Choosing moments to bound the energy of a C₂₀H₁₄ hydrocarbon with four hexagons in the Pariser–Parr–Pople model

The molecule is C₂₀H₁₄, with the SMILES C=C1C=CC=C2C1=CC=C1C3=CC=CC(=C)C3=CC=C21. Its 20 carbons, numbered in that order, have one π orbital each, and the 23 bonds are 1–2–…–16, 17–18–19–20, 2–7, 6–20, 10–20, 11–17 and 15–17. The Hamiltonian is H = −t Σ hᵢⱼ + U Σ nᵢ↑nᵢ↓ + Σ Vᵢⱼ(nᵢ − 1)(nⱼ − 1), where hᵢⱼ = Σσ (c†ᵢσ cⱼσ + h.c.) hops along a bond. Here t = 2.4 eV and U = 11.13 eV. The geometry is idealized as flat, with bonds of 1.4 Å, regular rings and radial bonds from the rings. The last sum has each pair of atoms once. At r Å apart, Vᵢⱼ is the Mataga–Nishimoto form U/(1 + Ur/14.4) rounded to 0.01 eV, which at the shortest distances gives 5.35 eV at 1.40 Å, 3.87 eV at 2.425 Å and 3.52 eV at 2.80 Å.

E₀ is the lowest energy of this finite lattice model with 20 π electrons. Which of eight families of constraints raise a lower bound on it most cheaply?

Bounds are rounded outwards (lower ones down, upper ones up). Unless stated otherwise, gaps and percentages come from the printed numbers.

The Hückel levels are ±6.053, ±5.388, ±4.364, ±3.728, ±3.276, ±3.129, ±2.567, ±1.983, ±1.673 and ±0.137 eV, so 20 free electrons close a shell below a gap of 0.274 eV, at a total of −64.60 eV. With the interaction, the best determinant found, which breaks spin symmetry with |n↑ − n↓| up to 0.77, gives E₀ ≤ −36.252 eV, and a matrix-product state of bond dimension 200 gives E₀ ≤ −39.886 eV. Their difference, 3.634 eV, serves as the correlation energy.

A ground state makes the matrix ⟨A†B⟩ positive semidefinite for A, B in any list of operators, and has ⟨A†(Σnᵢ − 20)⟩ = 0, so the least ⟨H⟩ under these conditions is a lower bound. The first list has 1, cᵢσ, nᵢ, nᵢ↑nᵢ↓, cᵢ↑cᵢ↓, the spins Sᵢ and their adjoints. Averaging over spin rotations, particle–hole conjugation and the twofold symmetry of H leaves 465 unknown moments, and the bound is −64.597 eV, which up to rounding is no better than dropping the interaction. No state has the optimal moments found. They make atom 2 empty, single and double with probabilities p₀ = 0.000, p₁ = 1.000 and p₂ = 0.000, for which Cauchy–Schwarz limits √(⟨h₁₂⟩² + ⟨h₂₃⟩² + ⟨h₂₇⟩²) to √(8p₁)(√p₀ + √p₂) = 0.00, yet they have √(1.416² + 1.024² + 0.861²) = 1.95.

At atom 2 the equations of motion are
  [c₂↑, H] = −2.4c₁↑ − 2.4c₃↑ − 2.4c₇↑ + 11.13n₂↓c₂↑ + φc₂↑,
  [n₂↓c₂↑, H] = 11.13n₂↓c₂↑ + φn₂↓c₂↑ − 2.4(n₂↓c₁↑ − S⁻₂c₁↓ + c†₁↓c₂↑c₂↓) − 2.4(n₂↓c₃↑ − S⁻₂c₃↓ + c†₃↓c₂↑c₂↓) − 2.4(n₂↓c₇↑ − S⁻₂c₇↓ + c†₇↓c₂↑c₂↓),
where φ = 5.35(n₁ − 1) + 5.35(n₃ − 1) + 5.35(n₇ − 1) + 3.87(n₄ − 1) + … is the potential of the other atoms.
They suggest some of these eight candidates, each taken together with adjoints, spin-rotated images and i ↔ j:
- Hubbard operators: nᵢ↓cᵢ↑ on the 20 atoms
- bond hops: c†ᵢσ cⱼσ′ on the 23 bonds
- spin-dressed electrons: Sᶻᵢcⱼ↑ + S⁻ᵢcⱼ↓ on the 23 bonds
- charge-dressed electrons: nᵢcⱼ↑ on the 23 bonds
- pair-dressed holes: c†ⱼ↓cᵢ↑cᵢ↓ on the 23 bonds
- assisted hops: Σσ (nᵢ,−σ − ½)c†ᵢσ cⱼσ on the 23 bonds
- three-site density matrices: ρ ⪰ 0 on the 34 connected triples
- stationarity conditions: ⟨[H, A†B]⟩ = 0, true of any eigenstate, for A and B of the form cᵢ↑ or nᵢ↓cᵢ↑

Each round tries every candidate left. The table gives the share of the remaining gap that it closes, and in brackets the moments that it adds. Of those that close at least 2% and a third of the round's largest share, the best per added moment is kept. A row ends when its family is kept, and too large means over 3500 moments. We stop after five rounds. Figures for sets whose bounds aren't printed use unrounded values.

candidate | round 1 | round 2 | round 3 | round 4 | round 5
Hubbard operators | 69% (145)
bond hops | 76% (718) | 43% (718) | 21% (701)
spin-dressed electrons | 0% (466) | 17% (661) | 28% (1099) | 38% (1082)
charge-dressed electrons | 46% (466) | 42% (661)
pair-dressed holes | 33% (437) | 2% (644) | 14% (1099) | 14% (1082) | too large
assisted hops | 31% (1426) | 0.4% (1414) | <0.1% (1346) | 13% (1312) | too large
three-site density matrices | 55% (624) | 26% (578) | 5% (493) | 9% (425) | 12% (357)
stationarity conditions | 0% (190) | 0% (190) | 0% (190) | 0% (190) | 0% (190)

round | added | moments | largest block | seconds for the kept set | E₀ ≥ | gap/correlation energy
1 | Hubbard operators | 610 | 20 | 0.4 | −47.667 | 214%
2 | charge-dressed electrons | 1271 | 43 | 2.2 | −44.382 | 124%
3 | bond hops | 1972 | 43 | 8.0 | −43.453 | 98%
4 | spin-dressed electrons | 3054 | 66 | 24 | −42.112 | 61%
5 | three-site density matrices | 3411 | 66 | 32 | −41.854 | 54%

The spin-dressed electrons work together with the Hubbard operators: they raise the bound by under 0.001 eV in round 1, but by 1.310 eV in round 2. Once the Hubbard operators are in, the gain from bond hops falls from 18.760 eV to 3.364 eV. Leaving one family out of the final set multiplies its gap by 1.42 (Hubbard operators), 1.20 (charge-dressed electrons), 1.51 (bond hops), 1.65 (spin-dressed electrons) and 1.13 (three-site density matrices).

Here are some uncertified moments of the optima found, beside the symmetry-averaged trial state's. Spin correlations are left out where the energy needn't fix them yet.

moment | round 1 | round 2 | round 5 | trial state
⟨n₁↑n₁↓⟩ | 0.069 | 0.075 | 0.087 | 0.086
⟨n₂↑n₂↓⟩ | 0.174 | 0.171 | 0.169 | 0.175
⟨n₃↑n₃↓⟩ | 0.137 | 0.132 | 0.142 | 0.151
⟨n₄↑n₄↓⟩ | 0.156 | 0.149 | 0.150 | 0.161
⟨n₅↑n₅↓⟩ | 0.143 | 0.135 | 0.144 | 0.153
⟨n₆↑n₆↓⟩ | 0.171 | 0.164 | 0.171 | 0.181
⟨n₇↑n₇↓⟩ | 0.169 | 0.160 | 0.169 | 0.179
⟨h₁₂⟩ | 1.213 | 1.222 | 1.161 | 1.123
⟨h₂₃⟩ | 1.049 | 1.011 | 1.008 | 1.024
⟨h₂₇⟩ | 0.899 | 0.866 | 0.872 | 0.850
⟨h₃₄⟩ | 1.249 | 1.234 | 1.236 | 1.206
⟨h₄₅⟩ | 1.245 | 1.207 | 1.164 | 1.217
⟨h₅₆⟩ | 1.097 | 1.075 | 1.095 | 1.030
⟨h₆₇⟩ | 1.034 | 1.017 | 1.013 | 1.070
⟨S₁·S₂⟩ | – | – | −0.295 | −0.272
⟨S₂·S₃⟩ | – | – | −0.202 | −0.199
⟨S₂·S₇⟩ | – | – | −0.140 | −0.129
⟨S₃·S₄⟩ | – | – | −0.309 | −0.274
⟨S₄·S₅⟩ | – | – | −0.277 | −0.277
⟨S₅·S₆⟩ | – | – | −0.240 | −0.194

With the multipliers checked in interval arithmetic, the families kept give −41.854 ≤ E₀ ≤ −39.886 eV. For the plain Hubbard model on the same graph, in units of t, here is the bracket with the first list and Hubbard operators, and the share of it that one more family closes. Families that would need 1800 moments or more in the original model are left out.

model | Hubbard, U = 1t | Hubbard, U = 2t | Hubbard, U = 4t
E₀ ≤ | −22.284 | −18.410 | −12.665
E₀ ≥ | −22.753 | −19.494 | −14.822
bond hops | 0% | 0% | <0.1%
spin-dressed electrons | 45% | 51% | 49%
charge-dressed electrons | 14% | 17% | 18%
pair-dressed holes | 7% | 7% | 6%
three-site density matrices | 5% | 9% | 14%
stationarity conditions | 0% | 0% | 0%